Density-matrix conditions for a 12-site piece of the triangular lattice in the Hubbard model

The sites, with one orbital each, lie on a triangular grid:

   1       2
 3   4   5   6
       7   8   9  10
        11      12

The 19 nearest-neighbour bonds are 3–4–5–6, 7–8–9–10, 1–3, 1–4, 2–5, 2–6, 4–7, 5–7, 5–8, 6–8, 6–9, 7–11, 8–11, 9–12 and 10–12. The Hamiltonian is H = −t Σ hᵢⱼ + U Σ nᵢ↑nᵢ↓, where hᵢⱼ = Σσ (c†ᵢσ cⱼσ + h.c.) hops along a bond. Here t = 1 and U = 3, so energies are in units of t.

We bound E₀, the lowest energy of this finite lattice model with 10 electrons and any spin, by minimizing ⟨H⟩ under conditions that every two-electron density matrix obeys. The dual solutions are verified in interval arithmetic.

Bounds are rounded outwards (lower ones down, upper ones up). Gaps, gains and their percentages come from the printed numbers.

The one-electron levels are −3.745, −2.295, −1.732, −1.239, −0.206, 0.396, 1 (twice), 1.349, 1.583, 1.732 and 2.156, so 10 free electrons close a shell below a gap of 0.602. The best determinant found, which breaks spin symmetry with |n↑ − n↓| up to 0.48, gives E₀ ≤ −12.230 and a Lanczos vector of spin 0 over 627,264 determinants gives E₀ ≤ −13.579, a correlation energy of 1.349.

Averaged over spin rotations and the eight permutations of the sites that preserve H, the one- and two-electron density matrices have 1525 distinct entries, which fix ⟨H⟩ and are tied by ⟨Σnᵢ⟩ = 10 and ⟨c†c(Σnᵢ − 10)⟩ = 0. Condition D asks for ⟨A†A⟩ ≥ 0 for every combination A of products cc, which gives blocks of 78 singlet and 66 triplet pairs. Alone, it lets all 45 electron pairs take the ground state of two electrons with the one-body terms divided by 9. That energy is at least −0.7394 for a singlet and −0.6711 for a triplet, so E₀ ≥ 45×(−0.7394) = −33.2730. This puts 9.09 electrons in one orbital.

Q does the same for c†c†, and G for c†c less a constant, with 144 charge and 144 spin operators. T1 and T2 ask for ⟨A†A + AA†⟩ ≥ 0 with A made of ccc or of c†cc, in which three-electron terms cancel. Here their terms lie on at most two sites or on one of the 34 connected triples. Symmetry splits the blocks further.

conditions | largest block | seconds | E₀ ≥ | gap/correlation energy
DQ | 32 | 2.5 | −16.087 | 186%
DG | 52 | 4.6 | −14.056 | 35%
DQG | 52 | 5.7 | −13.970 | 29%
DQG + T1 | 76 | 7.0 | −13.872 | 22%
DQG + T2 terms within a bond | 53 | 5.9 | −13.959 | 28%
DQG + T2 terms on any two sites | 146 | 10 | −13.884 | 23%
DQG + T1 + T2 | 233 | 25 | −13.744 | 12%

The optima found violate the missing conditions by these lowest eigenvalues, for A with a unit vector of coefficients over distinct products of spin orbitals.

optimum | Q (singlet, triplet) | G (charge, spin) | T1 (spin ½, 3/2) | T2 (spin ½, 3/2)
D | −3.7, −3.7 | −6.1, −36 | −3.7, −3.3 | −26, −26
DQ | imposed | −0.34, −0.40 | −0.083, −0.035 | −0.42, −0.39
DG | −0.078, −0.0042 | imposed | −0.023, −0.0083 | −0.032, −0.013
DQG | imposed | imposed | −0.015, −0.0068 | −0.024, −0.014
DQG + T1 | imposed | imposed | imposed | −0.016, −0.0094

A most violated T2 operator at the DQG optimum has 1%, 79% and 20% of its weight on one, two and three sites. Of the 0.226 that T1 and T2 gain together, T1 alone brings 43% and T2 within bonds 5%. Taking one block out of DQG lowers its unrounded bound by 0.412 for G's spin block, 0.174 for D's singlets, 0.084 for Q's singlets, 0.062 for G's charge block and 0.011 for D's triplets, and by under 0.001 for Q's triplets. Some of the uncertified optimal moments compare with the symmetry-averaged trial state's as follows.

moment | DQ | DQG | all five | trial state
⟨n₁⟩ | 0.814 | 0.822 | 0.825 | 0.830
⟨n₂⟩ | 0.814 | 0.827 | 0.828 | 0.815
⟨n₄⟩ | 0.844 | 0.835 | 0.826 | 0.821
⟨n₅⟩ | 0.846 | 0.830 | 0.834 | 0.837
⟨n₆⟩ | 0.867 | 0.864 | 0.863 | 0.868
⟨n₁↑n₁↓⟩ | 0.022 | 0.070 | 0.077 | 0.081
⟨n₂↑n₂↓⟩ | 0.023 | 0.062 | 0.068 | 0.074
⟨n₄↑n₄↓⟩ | 0.027 | 0.087 | 0.105 | 0.115
⟨n₅↑n₅↓⟩ | 0.031 | 0.086 | 0.102 | 0.116
⟨n₆↑n₆↓⟩ | 0.037 | 0.097 | 0.112 | 0.126
⟨h₁₃⟩ | 1.480 | 1.386 | 1.414 | 1.445
⟨h₁₄⟩ | 0.859 | 0.858 | 0.847 | 0.838
⟨h₂₅⟩ | 1.146 | 1.062 | 1.076 | 1.120
⟨h₂₆⟩ | 1.004 | 0.965 | 0.960 | 0.968
⟨h₄₅⟩ | 0.804 | 0.807 | 0.845 | 0.855
⟨S₁·S₃⟩ | −0.774 | −0.370 | −0.377 | −0.386
⟨S₁·S₄⟩ | −0.246 | −0.111 | −0.094 | −0.086
⟨S₂·S₅⟩ | −0.476 | −0.218 | −0.215 | −0.219
⟨S₂·S₆⟩ | −0.369 | −0.173 | −0.164 | −0.156
natural occupation 4 | 1.925 | 1.854 | 1.850 | 1.869
natural occupation 5 | 1.761 | 1.624 | 1.719 | 1.827
natural occupation 6 | 0.095 | 0.221 | 0.201 | 0.139
natural occupation 7 | 0.074 | 0.129 | 0.118 | 0.107

As the electron number N varies, the first three rungs give these lower bounds.

N | best determinant | trial spin | E₀ ≤ | DQ | DG | DQG | last gap/correlation energy
6 | −13.082 | 0 | −13.661 | −14.503 | −13.762 | −13.728 | 12%
7 | −13.843 | 1/2 | −14.531 | −15.666 | −14.679 | −14.650 | 17%
8 | −14.004 | 0 | −14.990 | −16.588 | −15.180 | −15.127 | 14%
9 | −13.237 | 1/2 | −14.360 | −16.550 | −14.824 | −14.726 | 33%
10 | −12.230 | 0 | −13.579 | −16.087 | −14.056 | −13.970 | 29%
11 | −10.810 | 1/2 | −12.113 | −14.944 | −12.788 | −12.680 | 44%
12 | −8.773 | 0 | −10.079 | −12.996 | −10.986 | −10.740 | 51%